Extinction rate of a population with infection, coalescence and triplet annihilation

Each site of an infinite chain is empty (0) or holds a particle (1). Strings of adjacent sites change as follows:
1 → 0 at rate 1
10 → 11 and 01 → 11 at rate 0.5 each
11 → 10 and 11 → 01 at rate 0.5 each
111 → 000 at rate 1.5
Bound the gap α above the empty state: the supremum of the rates at which the mean particle number decays exponentially from every finite start.

Bounds are rounded outwards (lower ones down, upper ones up). The percentage width comes from the printed bounds.

Let [w] count the occurrences of a pattern w, with * for any site, and let a prime denote the expected rate of change. Empty sites can be eliminated, as in [10] = [1] − [11]. Then
[1]′ = −2[11] − 4.5[111]
[11]′ = [1] − 4[11] + [1*1] − 5[111] − 3[1111]
[1*1]′ = [11] − 2[1*1] − 3.5[111] + [1**1] − [1*11] − [11*1] − 3[1111] − 1.5[1*111] − 1.5[111*1]
[111]′ = [11] + [1*1] − 8.5[111] + 0.5[1*11] + 0.5[11*1] − 5[1111] − 3[11111]

Lower bounds. These equations need not close. It is enough to find a combination F, at least a multiple of the particle number, with F′ ≤ −γF in every finite configuration; then α ≥ γ.
- F = [1] has F′ = −2[11] − 4.5[111]. On the configurations 1, 11, 101, 111, 1001, 1011, 1101, 1111, −F′/F is 0, 1.00, 0, 2.83, 0, 0.67, 0.67, 3.75. In general −F′ = 2[11] + 4.5[111] ≥ 0, which does not show decay.
- F = 12[1] − 7[11] = 5[1] + 7[01] has F′ = −7[1] + 4[11] − 7[1*1] − 19[111] + 21[1111]. On the configurations 1, 11, 101, 111, 1001, 1011, 1101, 1111, −F′/F is 0.58, 0.59, 0.88, 1.77, 0.58, 0.83, 0.83, 1.74. In general −F′ − 0.58F = 0.04[1] + 0.06[11] + 7[101] + 5[111] + 21[0111] ≥ 0, so α ≥ 0.58.
- F = 20[1] − 12[11] − 4[1*1] + 3[111] = 7[1] + 9[01] + 4[001] + [011] has F′ = −12[1] + 7[11] − [1*1] − 41.5[111] − 4[1**1] + 5.5[1*11] + 5.5[11*1] + 33[1111] + 6[1*111] + 6[111*1] − 9[11111]. On the configurations 1, 11, 101, 111, 1001, 1011, 1101, 1111, −F′/F is 0.60, 0.61, 0.69, 1.84, 0.70, 0.65, 0.65, 1.71. In general −F′ − 0.6F = 0.2[11] + 0.4[101] + 0.1[111] + 1.5[0101] + 31[0111] + 4[1001] + 1.5[1010] + 6[00111] + 3[01111] + 6[11100] ≥ 0, so α ≥ 0.6.

Upper bounds. Ending the process once its particles span more than 3 sites only speeds the decay. The shapes 1, 11, 101, 111 then have the generator G = [[−2,1,0,0], [3,−4,0,1], [2,0,−4,1], [0,3,2,−7.5]]. The vector f = (22, 26, 19, 17) has −Gf = (18, 21, 15, 11.5) ≤ 0.819f, so α ≤ 0.819. Widths 2, 4, 6, 9, 12 with f optimized give 1.00, 0.745, 0.7116, 0.70539, 0.704962 (the last in 4 s).

An F with F′ ≥ −γF likewise gives α ≤ γ. Linear programs over the patterns up to each length, verified in integers, give:
length | α ≥ | α ≤ | seconds
1 | none | 6.50 | 0.2
2 | 0.585 | 1.57 | 0.2
3 | 0.603 | 1.11 | 0.2
4 | 0.692 | 0.819 | 0.2
5 | 0.7026 | 0.743 | 0.4
6 | 0.70449 | 0.719 | 0.7
8 | 0.704910 | 0.7070 | 12

So 0.704910 ≤ α ≤ 0.704962, a width of 0.0074% of the upper bound. Of the lengths tried, 2 is the first to prove exponential extinction.